24 bosons on Haldane's sphere at 2l = 9 with gate-screened repulsion

N = 24 bosons share the 10 orbitals of one Landau level on a sphere, a finite shell with l = 9/2. That is one flux quantum below the value 2l = (1/2) N − 2 of the Read–Rezayi ν = 2 state. With n_m the number of pairs of angular momentum 2l − m (m even), and Haldane's pseudopotentials V_m as coefficients,
H = 0.7452 n₀ + 0.1812 n₂ + 0.1096 n₄ + 0.0841 n₆ + 0.074 n₈.
These are the rounded values for 1/r − 1/√(r² + 16) (in units of e²/εℓ) in the n = 0 Landau level, with r the chord in magnetic lengths ℓ and radius √(9/2). There is no neutralizing background. Bound the ground-state energy E.

Bounds are rounded outwards (lower ones down, upper ones up), and the certificate's constant down. Gaps come from the printed numbers.

The 5 numbers n_m ≥ 0 sum to 276. Spread evenly over the pair states they give 94.81, the mean energy of all 3.9×10⁷ states. The occupations 3 0 0 12 0 0 0 0 9 0 of the L_z orbitals give E ≤ 74.52. An unrestricted condensate (70 ms) gives E ≤ 76.43. The best vector in 610,358 occupation states (57 s) gives E ≤ 69.39. Gaps to the best upper bound are given as shares of the 25.42 gained below that mean.

Minimizing ⟨H⟩ over mean n_m, under conditions that every state obeys, bounds E from below. The rank-k density multipole has the square G_k = 24 + 2 Σ R_k(m) n_m ≥ 0, where the 6j symbol in R_k(m) = 10(−1)^m{9/2 9/2 9−m; 9/2 9/2 k} makes it a polynomial in x = (9 − m)(10 − m)/49.5 − 1: R₁ = x, R₂ = (99 x² + 2 x − 33)/64.
With G₁ alone, the minimum 43.43 has n₂ ≈ 184.15 and n₄ ≈ 91.85, where R₁ ≈ 0.131, −0.394 and G₁ = 0. Dually, with rounded multipliers, every V_m ≥ 0.1632 + 0.1363 R₁, and Σ R_k n_m ≥ −12, so E ≥ 276·0.1632 − 12·0.1363 ≥ 43.40.
With G₁ and G₂ alone, the minimum 61.44 has n₀ ≈ 32.57, n₂ ≈ 178.71 and n₈ = 712/11, where R₂ ≈ 0.545, −0.485, 0.879 and G₁ = G₂ = 0. Dually, again with rounded multipliers, every V_m ≥ 0.2525 + 0.4268 R₁ + 0.2629 R₂, so E ≥ 276·0.2525 − 12·0.6897 ≥ 61.41.
With G₁, …, G₃ alone, the minimum 67.44 has n₀ ≈ 46.56, n₂ ≈ 137.30, n₄ = 60/13 and n₆ ≈ 87.52, where R₃ ≈ 0.294, −0.261, 0.451, 0.092 and G₁ = G₂ = G₃ = 0.
Each row gives the bound, and the multipole that its minimum violates most, both from unrounded n_m.
conditions | E ≥ | gap | worst multipole | time
G_k, k ≤ 1 | 43.43 | 102% | G₂ = −207 | <1 ms
G_k, k ≤ 2 | 61.44 | 31% | G₃ = −148 | <1 ms
G_k, k ≤ 3 | 67.44 | 7.7% | all ≥ 0 | <1 ms
Onsager's choice, subtracting the potential's own multipole expansion, gives 63.97 (gap 21%).

A rounded certificate for the full linear program subtracts
0.188 G₁ + 0.119 G₂ + 0.055 G₃
from H, leaving the constant −8.68800 and pair energies ≥ 0.27543. So E ≥ 276·0.27543 − 8.68800 ≥ 67.33. The best trial state's excess of 2.06 over that sits, by unrounded values, in G₃ (54%), G₂ (27%) and n₈ (13%), with the other 6% in smaller terms. The unrounded certificate, which isn't printed, proves the stronger 67.44.

In all, 67.44 ≤ E ≤ 69.39, with the lower bound from the unrounded certificate.

The mean n_m at each optimum, and the structure factor from all the unrounded n_m (uncertified):
m | x | spread evenly | linear program | best trial
0 | 0.82 | 95.35 | 46.56 | 51.13
2 | 0.13 | 75.27 | 137.30 | 119.82
4 | −0.39 | 55.20 | 4.62 | 31.98
6 | −0.76 | 35.13 | 87.52 | 65.07
8 | −0.96 | 15.05 | 0 | 8.00
G_k/24 for k = 1, …, 9, linear program: 0, 0, 0, 1.48, 9.31, 3.02, 0.48, 4.90, 3.18.
Best trial: 0.00, 0.19, 0.84, 2.26, 6.68, 3.33, 1.90, 4.20, 3.27.

Adding ⟨H⟩ ≤ 69.39 and extremizing each quantity proves that every ground state has 46.56 ≤ ⟨n₀⟩ ≤ 51.76, 106.55 ≤ ⟨n₂⟩ ≤ 138.37, 28.82 ≤ ⟨G₅⟩ ≤ 229.15 and G₁ ≤ 10.4. As L(L + 1) = 24.75 G₁, its angular momentum is L ≤ 15, out of a possible 108.